Temple and Schur bounds for Fe₄ as a sulfide-bridged cubane

All 4 sites are Fe²⁺ (s = 2). H = Σ J Sᵢ·Sⱼ over 6 bonds (model values, cm⁻¹):
J = 60 on 3–4
J = 55 on 1–4
J = 50 on 1–2, 1–3, 2–3, 2–4
Bound E(S), the lowest energy of total spin S, and find the ground state's spin.

Bounds are rounded outwards (lower ones down, upper ones up), and the squared elements w and the terms of Schur's sum are rounded up. Errors and differences come from the printed numbers.

With S(…) summing spins, H is H₀ = 50 S₁·S₃ + 55 S(1,3)·S₄ + 50 S(1,3,4)·S₂ plus V = 5 S₃·S₄. If S(1,3) and S(1,3,4) have spins a and b, H₀ has Kambe's levels ε = −2.5 a(a+1) + 2.5 b(b+1) + 25 S(S+1) − 615. Also 5 S₃·S₄ ≥ −5×2×(2 + 1) = −30.

By Weyl, a sector's nth level is at least its nth ε − 30; ρ is this bound for n = 2. Its first Kambe state has ⟨H⟩ = η ≥ E, where each bond of V adds J × projection factors × the dot product of the groups it joins. V's squared elements w to other states follow from 6j symbols, and only nonzero ones are listed. Temple gives E ≥ η − Σw/(ρ − η) if η < ρ. The Schur complement gives E ≥ L if L < ρ and Σ w/(ε − 30 − L) ≤ η − L.

S = 0, 5 multiplets: (a, b) = (4, 2) at ε = −650, (3, 2) at −630, (2, 2) at −615, (1, 2) at −605, …
  η = −650 + 5×(1/2)×(−10) = −675, and ρ = −660.
  To (3, 2) at −630: w = 5²×9/7 < 32.15
  Temple: E ≥ −675 − 32.15/15 ≥ −677.15.
  Schur: L = −676.91 works, as 32.15/16.91 ≤ 1.902 ≤ 1.91.

S = 1, 12 multiplets: (a, b) = (4, 2) at ε = −600, (3, 1) at −590, (4, 3) at −585, (3, 2) at −580, …
  η = −600 + 5×(1/2)×(−10) = −625, and ρ = −620.
  To (3, 2) at −580: w = 5²×9/7 < 32.15
  Temple: E ≥ −625 − 32.15/5 ≥ −631.43, worse than Weyl's −630.
  Schur: L = −626.91 works, as 32.15/16.91 ≤ 1.902 ≤ 1.91.

Diagonalization certifies −676.10536 ≤ E(0) ≤ −676.10535. Errors from that upper end, relative to η − E ≈ −675 + 676.10535 = 1.10535, with Schur and Ritz keeping the lowest Kambe states exactly:
  Weyl: ≥ −680 (352%)
  Temple: ≥ −677.15 (95%)
  1 state: ≥ −676.91 (73%), ≤ −675 (100%)
  2 states: ≥ −676.155 (4.5%), ≤ −676.035 (6.4%)
  3 states: ≥ −676.1079 (0.23%), ≤ −676.1014 (0.36%)
  4 states: ≥ −676.10553 (0.016%), ≤ −676.10511 (0.022%)
Second-order perturbation theory, −675 − 32.15/20 ≈ −676.61, is too low by 46% of η − E.

For other spins Weyl gives E(2) ≥ −530 from (4, 2), E(3) ≥ −380 from (4, 2), E(4) ≥ −180 from (4, 2), and no less for the rest. So S = 0 is lowest, by between −626.91 + 676.10535 = 49.19535 and −625 + 676.10536 = 51.10536 cm⁻¹.